Choosing moments to bound the energy of the anion of m-terphenyl in the Hubbard model

The neutral parent is C₁₈H₁₄, with the SMILES c1ccc(-c2cccc(-c3ccccc3)c2)cc1. Its 18 carbons, numbered in that order, have one π orbital each, and the 20 bonds are 1–2–…–15, 17–18, 1–18, 4–17, 5–16, 9–16 and 10–15. The Hamiltonian is H = −t Σ hᵢⱼ + U Σ nᵢ↑nᵢ↓, where hᵢⱼ = Σσ (c†ᵢσ cⱼσ + h.c.) hops along a bond. Here t = 1 and U = 1, so energies are in units of t.

E₀ is the lowest energy of this finite lattice model with 19 π electrons. Which of 11 families of constraints raise a lower bound on it most cheaply?

Bounds are rounded outwards (lower ones down, upper ones up). Unless stated otherwise, gaps and percentages come from the printed numbers.

The Hückel levels are ±2.358, ±2.136, ±1.848, ±1.414, ±1.199, ±1 (twice), ±0.765 and ±0.662, so 19 free electrons leave an open shell, with one in the orbital at 0.662, at a total of −24.10. With the interaction, the best determinant found gives E₀ ≤ −19.109, and a matrix-product state of bond dimension 200 gives E₀ ≤ −19.388. Their difference, 0.279, serves as the correlation energy.

A ground state chosen with total Sᶻ = ½ makes the matrix ⟨A†B⟩ positive semidefinite for A, B in any list of operators, and has ⟨A†(Σnᵢ − 19)⟩ = ⟨A†(Sᶻ − ½)⟩ = 0, so the least ⟨H⟩ under these conditions is a lower bound. The first list has 1, cᵢσ, nᵢ, nᵢ↑nᵢ↓, cᵢ↑cᵢ↓, the spins Sᵢ and their adjoints. Averaging over the eight permutations of the atoms that preserve H leaves 676 unknown moments, and the bound is −23.104. No state has the optimal moments found. They make atom 7 empty, single and double with probabilities p₀ = 0.000, p₁ = 1.000 and p₂ = 0.000, for which Cauchy–Schwarz limits √(⟨h₆₇⟩² + ⟨h₇₈⟩²) to √(8p₁)(√p₀ + √p₂) = 0.00, yet they have √(1.340² + 1.340²) = 1.90.

At atom 4 the equations of motion are
  [c₄↑, H] = −c₃↑ − c₅↑ − c₁₇↑ + n₄↓c₄↑,
  [n₄↓c₄↑, H] = n₄↓c₄↑ − (n₄↓c₃↑ − S⁻₄c₃↓ + c†₃↓c₄↑c₄↓) − (n₄↓c₅↑ − S⁻₄c₅↓ + c†₅↓c₄↑c₄↓) − (n₄↓c₁₇↑ − S⁻₄c₁₇↓ + c†₁₇↓c₄↑c₄↓).
They suggest some of these 11 candidates, each taken together with adjoints, spin-rotated images and i ↔ j:
- Hubbard operators: nᵢ↓cᵢ↑ on the 18 atoms
- spin-flip hops: c†ᵢ↑cⱼ↓ on the 20 bonds
- triplet pairs: cᵢ↑cⱼ↑ on the 20 bonds
- spin-dressed electrons: Sᶻᵢcⱼ↑ + S⁻ᵢcⱼ↓ on the 20 bonds
- charge-dressed electrons: nᵢcⱼ↑ on the 20 bonds
- spin-3/2 operators: S⁺ᵢcⱼ↓ on the 20 bonds
- spin twists: Sᵢ×Sⱼ on the 20 bonds
- distant hops: c†ᵢσ cₖσ′ on the 26 pairs i, k two bonds apart
- distant pairs: cᵢσ cₖσ′ on the 26 pairs i, k two bonds apart
- two-site density matrices: ρ ⪰ 0 on the 20 bonds
- three-site density matrices: ρ ⪰ 0 on the 26 connected triples

Each round tries every candidate left. The table gives the share of the remaining gap that it closes, and in brackets the moments that it adds. Of those that close at least 2% and a third of the round's largest share, the best per added moment is kept. A row ends when its family is kept, and too large means over 3500 moments. Nothing tried in round 4 reaches 2%, so we stop there. Figures for sets whose bounds aren't printed use unrounded values.

candidate | round 1 | round 2 | round 3 | round 4
Hubbard operators | 91% (296)
spin-flip hops | 0.5% (787) | 0% (759) | 0.2% (723) | too large
triplet pairs | 0% (269) | 0% (255) | 0% (255) | too large
spin-dressed electrons | 0% (833) | 53% (1151)
charge-dressed electrons | 46% (808) | 24% (1126) | too large | too large
spin-3/2 operators | 0% (1235) | 4% (1560) | too large | too large
spin twists | 0% (211) | 0% (211) | 0% (200) | too large
distant hops | 0% (1946) | 0% (1910) | too large | too large
distant pairs | 0% (771) | 0% (735) | 0% (735) | too large
two-site density matrices | 28% (42) | 0% (0) | 0.2% (0) | 0% (0)
three-site density matrices | 64% (1639) | 11% (1539) | 9% (1304)

round | added | moments | largest block | seconds for the kept set | E₀ ≥ | gap/correlation energy
1 | Hubbard operators | 972 | 23 | 0.9 | −19.740 | 126%
2 | spin-dressed electrons | 2123 | 30 | 5.1 | −19.554 | 59%
3 | three-site density matrices | 3427 | 30 | 22 | −19.539 | 54%

The spin-dressed electrons work together with the Hubbard operators: they raise the bound by under 0.001 in round 1, but by 0.186 in round 2. Once the Hubbard operators are in, the gain from three-site density matrices falls from 2.364 to 0.038. Leaving one family out of the final set multiplies its gap by 3.0 (Hubbard operators), 2.1 (spin-dressed electrons) and 1.10 (three-site density matrices).

Here are some uncertified moments of the optima found, beside the symmetry-averaged trial state's. Spin correlations are left out where the energy needn't fix them yet.

moment | round 1 | round 2 | round 3 | trial state
⟨n₁⟩ | 1.063 | 1.068 | 1.066 | 1.068
⟨n₂⟩ | 1.034 | 1.022 | 1.023 | 1.017
⟨n₃⟩ | 1.052 | 1.047 | 1.047 | 1.045
⟨n₄⟩ | 1.054 | 1.056 | 1.057 | 1.056
⟨n₅⟩ | 1.062 | 1.073 | 1.075 | 1.083
⟨n₆⟩ | 1.091 | 1.121 | 1.124 | 1.150
⟨n₇⟩ | 1.043 | 1.035 | 1.033 | 1.023
⟨n₁↑n₁↓⟩ | 0.216 | 0.234 | 0.235 | 0.251
⟨n₂↑n₂↓⟩ | 0.207 | 0.217 | 0.219 | 0.225
⟨n₃↑n₃↓⟩ | 0.209 | 0.223 | 0.224 | 0.239
⟨n₄↑n₄↓⟩ | 0.221 | 0.239 | 0.240 | 0.253
⟨n₅↑n₅↓⟩ | 0.226 | 0.248 | 0.250 | 0.267
⟨n₆↑n₆↓⟩ | 0.225 | 0.258 | 0.262 | 0.291
⟨n₇↑n₇↓⟩ | 0.212 | 0.224 | 0.224 | 0.228
⟨h₁₂⟩ | 1.246 | 1.246 | 1.247 | 1.253
⟨h₂₃⟩ | 1.333 | 1.364 | 1.363 | 1.374
⟨h₃₄⟩ | 1.125 | 1.117 | 1.119 | 1.123
⟨h₄₅⟩ | 0.845 | 0.867 | 0.866 | 0.865
⟨h₅₆⟩ | 1.085 | 1.034 | 1.028 | 0.980
⟨h₅,₁₆⟩ | 1.170 | 1.198 | 1.204 | 1.242
⟨h₆₇⟩ | 1.292 | 1.305 | 1.306 | 1.322
⟨S₁·S₂⟩ | – | −0.194 | −0.191 | −0.181
⟨S₂·S₃⟩ | – | −0.234 | −0.231 | −0.219
⟨S₃·S₄⟩ | – | −0.150 | −0.150 | −0.141
⟨S₄·S₅⟩ | – | −0.086 | −0.084 | −0.080
⟨S₅·S₆⟩ | – | −0.132 | −0.126 | −0.101
⟨S₅·S₁₆⟩ | – | −0.181 | −0.182 | −0.176

With the multipliers checked in interval arithmetic, the families kept give −19.539 ≤ E₀ ≤ −19.388. For other values of U, here is the bracket with the first list and Hubbard operators, and the share of it that one more family closes. Families that would need 1800 moments or more in the original model are left out.

U | 2 | 4 | 8 | 16
E₀ ≤ | −15.246 | −8.639 | −0.184 | 10.636
E₀ ≥ | −16.211 | −10.655 | −2.922 | 7.920
spin-flip hops | 0% | 0% | 0% | 0%
triplet pairs | 0% | 0% | 0% | 0%
spin twists | 0% | 0% | 0% | 0%
distant pairs | 0% | 0% | 0% | 0%
two-site density matrices | 0% | <0.1% | 10% | 37%